Inner projections for two charged anyons with statistics parameter 1/2 in a trap

Two anyons in a plane gain the phase exp(iπα), α = 1/2, on exchange, and their wavefunction vanishes at contact. They have H = ½(p₁² + p₂² + r₁² + r₂²) + V in oscillator units, with V = 5/r at distance r. E is the second level with relative angular momentum −2 + α and an unexcited centre of mass.

Bounds are rounded outwards (lower ones down, upper ones up). Gaps come from the printed numbers.

Write the state as f(r) times the free r^(3/2) exp(−r²/4). On f, H = 7/2 + K + V, and means ⟨…⟩ have the weight r⁴ exp(−r²/2). Here Krᵏ = k rᵏ − k(k + 3) rᵏ⁻², so Kr = −4/r + r and Kr² = −10 + 2r². Its levels are 0, 2, 4, 6, … ⟨Krᵏ⟩ = 0 and ⟨r⟩ = μ = (8/3)√(2/π) ≈ 2.127692 give ⟨r⁻¹⟩ = (1/4)μ, ⟨r²⟩ = 5, ⟨r³⟩ = 6μ, ⟨r⁴⟩ = 35 and ⟨r⁵⟩ = 48μ.

Schwarz's inequality gives V ≥ |g⟩⟨g|/⟨g²/V⟩ for any g. Choosing g = (K − ε)f makes this weaker repulsion solvable: it lifts as many of K's levels above ε as the quadratic form G = ⟨fg⟩ + ⟨g²/V⟩ has negative directions. Try f = 1 − (1/5)r², with Kf = 2 − (2/5)r² and 1/V = r/5:
⟨f²⟩ = ⟨1 − (2/5)r² + (1/25)r⁴⟩ = 1 − 2 + 7/5 = 2/5
⟨rf²⟩ = ⟨r − (2/5)r³ + (1/25)r⁵⟩ = μ − (12/5)μ + (48/25)μ = (13/25)μ.
So G ≈ 0.22128(ε − 2)² − 0.40000(ε − 2), negative from 2.000 to 3.808. Hence E − 7/2 ≥ 3.807.

At ε = 3.99, one of two levels must be lifted:
f = 1 + 0.51r − 0.36r²
g = −2.04/r − 0.39 − 1.5249r + 0.7164r²
⟨fg⟩ ≈ ⟨−2.04/r − 1.4304 − 0.9894r + 0.079101r² + 0.91433r³ − 0.2579r⁴⟩ ≈ −1.579
⟨g²/V⟩ ≈ ⟨0.83232/r + 0.31824 + 1.2747r − 0.3467r² + 0.35331r³ − 0.43698r⁴ + 0.10265r⁵⟩ ≈ 1.439.
G ≈ −0.140 < 0, so E − 7/2 ≥ 3.99. Bazley's projection on 2, 3, 4, 8 and 16 of K's eigenfunctions gives 4.000, 4.1605, 4.1637, 4.1678 and 4.16898.

Building f from the first n of 1, r, r², …, with Rayleigh–Ritz in the same, encloses E − 7/2. Gaps are relative to V's shift of this level, about 2.17.
n | lower | upper | gap | time
3 | 3.99 | 4.27 | 13% | 10 ms
4 | 4.1648 | 4.1712 | 0.29% | 10 ms
6 | 4.1693452237 | 4.1693452303 | 3.0×10⁻⁷% | 20 ms
So 7.6693452237 ≤ E ≤ 7.6693452303.